Two-dimensional H₂⁺ at a bond length of 1.5, odd in x and z: finding a lower bound with a short, complete proof

An electron moves in the xz plane around two fixed nuclei on the z axis: A, of charge 1, at z = −0.75, and B, of charge 1, at z = 0.75. Its distances are a from A and b from B. E is the lowest level that is odd in x and z. In atomic units, without the constant Coulomb energy between A and B,
  H = −∇²/2 + V, with V = −1/a − 1/b.
A large variational calculation gives E ≈ −0.336467 (computed), and the continuum for this symmetry starts at 0. The task is to prove a lower bound without a basis set.

Use the elliptic coordinates λ = 2(a + b)/3 and μ = 2(a − b)/3, and let p = λ² − μ², so that λ ≥ 1, −1 ≤ μ ≤ 1 and V = −8λ/(3p). The lowest state is unique and has no nodes beyond those that its symmetry forces, so it is χ times a function of λ and μ that is even in μ, where χ = xz. As ∇²χ = 0, ∇²(χf) = χΔf, where Δf = ∇²f + 2∇χ·∇f/χ. Then
  |∇λ|² = 16(λ² − 1)/(9p), |∇μ|² = 16(1 − μ²)/(9p), ∇λ·∇μ = 0, Δλ = 80λ/(9p) − 32/(9λp), Δμ = 32/(9μp) − 80μ/(9p).

The local energy of φ = χ exp(−S) is
  W = Hφ/φ = V + ΔS/2 − |∇S|²/2.
For any state ψ of this form, integration by parts gives ⟨ψ|H − W|ψ⟩ = ∫|∇ψ − ψ∇φ/φ|²/2 ≥ 0, so E ≥ inf W (Barta's inequality). Here S must be finite inside the region. It may have cusps, but no kink across a line, which would add a delta function to W. To be checked by hand, the proof must be short, so allow at most 20 terms in the numerator of W minus a constant, as one fraction in λ and μ. Limits are for ε → 0⁺. Proved bounds are rounded outwards.

A beam search adds simple terms to S one at a time, within that limit, with constants sized from the variational calculation. At each step it keeps up to three forms of S, judged by their gap to the computed E and the length of the numerator, and in all it tries about 150. The steps below retrace the start of the winning form, and show in hindsight that all but the last fall short of the final bound. Each new term is compared with others that are picked afterwards, from those that do clearly worse, or from the best few of those that are too long for the search.

Start with S = αλ, for which
  W = −16α/(9λp) − 8α²(λ² − 1)/(9p) + 8(5α − 3)λ/(9p).
A search over simple configurations finds a few that bound inf W from above.
  At λ = 1 + ε, μ = 1 (at B), εW tends to C₁ = 4α/3 − 4/3, which must not be negative.
  At λ = 1/ε + 1, μ = 1 (far away, on the axis, on the side of B), W tends to W₁ = −8α²/9.
So inf W ≤ W₁ + C₁ = −8α²/9 + 4α/3 − 4/3 = −5/6 − (4α − 3)²/18. Whatever the coefficients, that is at most −0.83.

Some candidates for a term βf, with all the coefficients optimized (computed):
  f | terms in the numerator | best β | inf W
  λ² | 7 | no gain (meaning under about 1% of what is left to gain)
  μ² | 6 | −0.064 | −0.68
  ln(λ² + μ²) | 15 | no gain
  1/λ | 7 | −0.64 | −0.36
  μ²/λ | 9 | −0.049 | −0.65
  λμ² | 10 | −0.091 | −0.74
  1/(3 + μ) + 1/(3 − μ) | 21 | −0.76 | −0.69
Another candidate within the limit, ln(λ), does better at this step. But the winning form has f = 1/λ, for which Δf = −16/(3λp), so that S = αλ + β/λ and
  W = 16β(λ² − 1)/(9λ³p) + 16β/(9λ³p) − 8(2α + 5β)/(9λp) + 8(5α − 3)λ/(9p) − 8(α − β/λ²)²(λ² − 1)/(9p).
A search over simple configurations finds a few that bound inf W from above.
  At λ = 3.5, μ = 1 (on the axis, 1.9 from B), W is W₁ = −8α²/9 + 64αβ/441 − 128β²/21609 + 1264α/945 − 64β/945 − 112/135.
  At λ = 2, μ = 1 (on the axis, 0.75 from B), W is W₂ = −8α²/9 + 4αβ/9 − β²/18 + 8α/3 − 4β/9 − 16/9.
  At λ = 31, μ = 1 (on the axis, 23 from B), W is W₃ = −8α²/9 + 16αβ/8649 − 8β²/8311689 + 1601α/11160 − β/11160 − 31/360.
So inf W ≤ W₁/2 + W₂/6 + W₃/3 = −8α²/9 + 6934αβ/47089 − 975571627β²/79825461156 + 90701α/78120 − 25303β/234360 − 799/1080, which is concave. Whatever the coefficients, that is at most −0.354.

Some candidates for a term γf, with all the coefficients optimized (computed):
  f | terms in the numerator | best γ | inf W
  λ/(5 + λ) | 16 | 0.43 | −0.3517
  ln(30 + λ² − μ²) | 25 | 1.0 | −0.3481
  1/(3 + μ) + 1/(3 − μ) | 31 | −0.39 | −0.3433
  μ² | 8 | −0.032 | −0.3425
  λ² | 9 | no gain
The winning form has f = μ², for which Δf = 32(1 − 2μ²)/(3p), so that S = αλ + β/λ + γμ².
The winning form has one more term, ln(λ), which raises inf W to about −0.33672 (computed). But no short proof is found beyond this step, so stop here.
This step's optimum has α ≈ 0.621, β ≈ −0.519 and γ ≈ −0.0321. To leave room to round the coefficients, aim for E ≥ −0.343.

Round the coefficients to fractions one at a time, optimizing the rest again. Repeat with larger denominators, and keep the shortest proof found. With S = 0.621λ − 0.51/λ − 0.032μ²,
  p(V + 0.343) = 343λ²/1000 − 8λ/3 − 343μ²/1000
  pΔS/2 = 32/(125λ) + 69λ/25 + 128μ²/375 − 64/375
  p|∇S|²/2 = 8(51/(100λ²) + 621/1000)²(λ² − 1)/9 + 512μ²(1 − μ²)/140625
The variables separate, as p(W + 0.343) = F + G with
  F = 32/(125λ) + 7λ/75 + 343λ²/1000 − 8(51/(100λ²) + 621/1000)²(λ² − 1)/9
  G = −64/375 − μ²/600 − 512μ²(1 − μ²)/140625
Numerically, F is lowest near λ = 2.49, at 0.1758, and G near μ = 0.85, at −0.1726. As p > 0, it is enough to prove F ≥ 0.174 and G ≥ −0.174.
Clearing the denominators of F,
  N = 375000λ⁴(F − 0.174) = 86700 + 124440λ² + 96000λ³ − 147843λ⁴ + 35000λ⁵ + 78λ⁶
Put λ = 1 + v, with v ≥ 0. Then
  N = 194375 + 120976v − 123448v² − 143812v³ + 28327v⁴ + 35468v⁵ + 78v⁶
Rounding each coefficient down gives N ≥ 2Q, where
  Q = 97000 + 60000v − 62000v² − 72000v³ + 14150v⁴ + 17700v⁵ + 39v⁶
    Its terms come closest to cancelling near v = 1.5, so try simple squares, including some that are small there, and choose among them by linear programming:
    = 3v(2 − v²)²(5092 + 13v) + 2(50071 + 8172v)(7 − 3v²)²/63 + 3454(3 − 2v)²/3 + 78748/9 + 624v⁵/7
Clearing the denominators of G,
  M = 1125000(0.174 + G) = 3750 − 5971μ² + 4096μ⁴
Using the symmetry, take 0 ≤ μ ≤ 1. Then rounding each coefficient down gives M ≥ 100R, where
  R = 37 − 60μ² + 40μ⁴ = 30(1 − μ²)² + 7 + 10μ⁴
In the final forms, every term is a product of squares and of factors that are nonnegative in the allowed ranges, so W ≥ −0.343 everywhere, and E ≥ −0.343.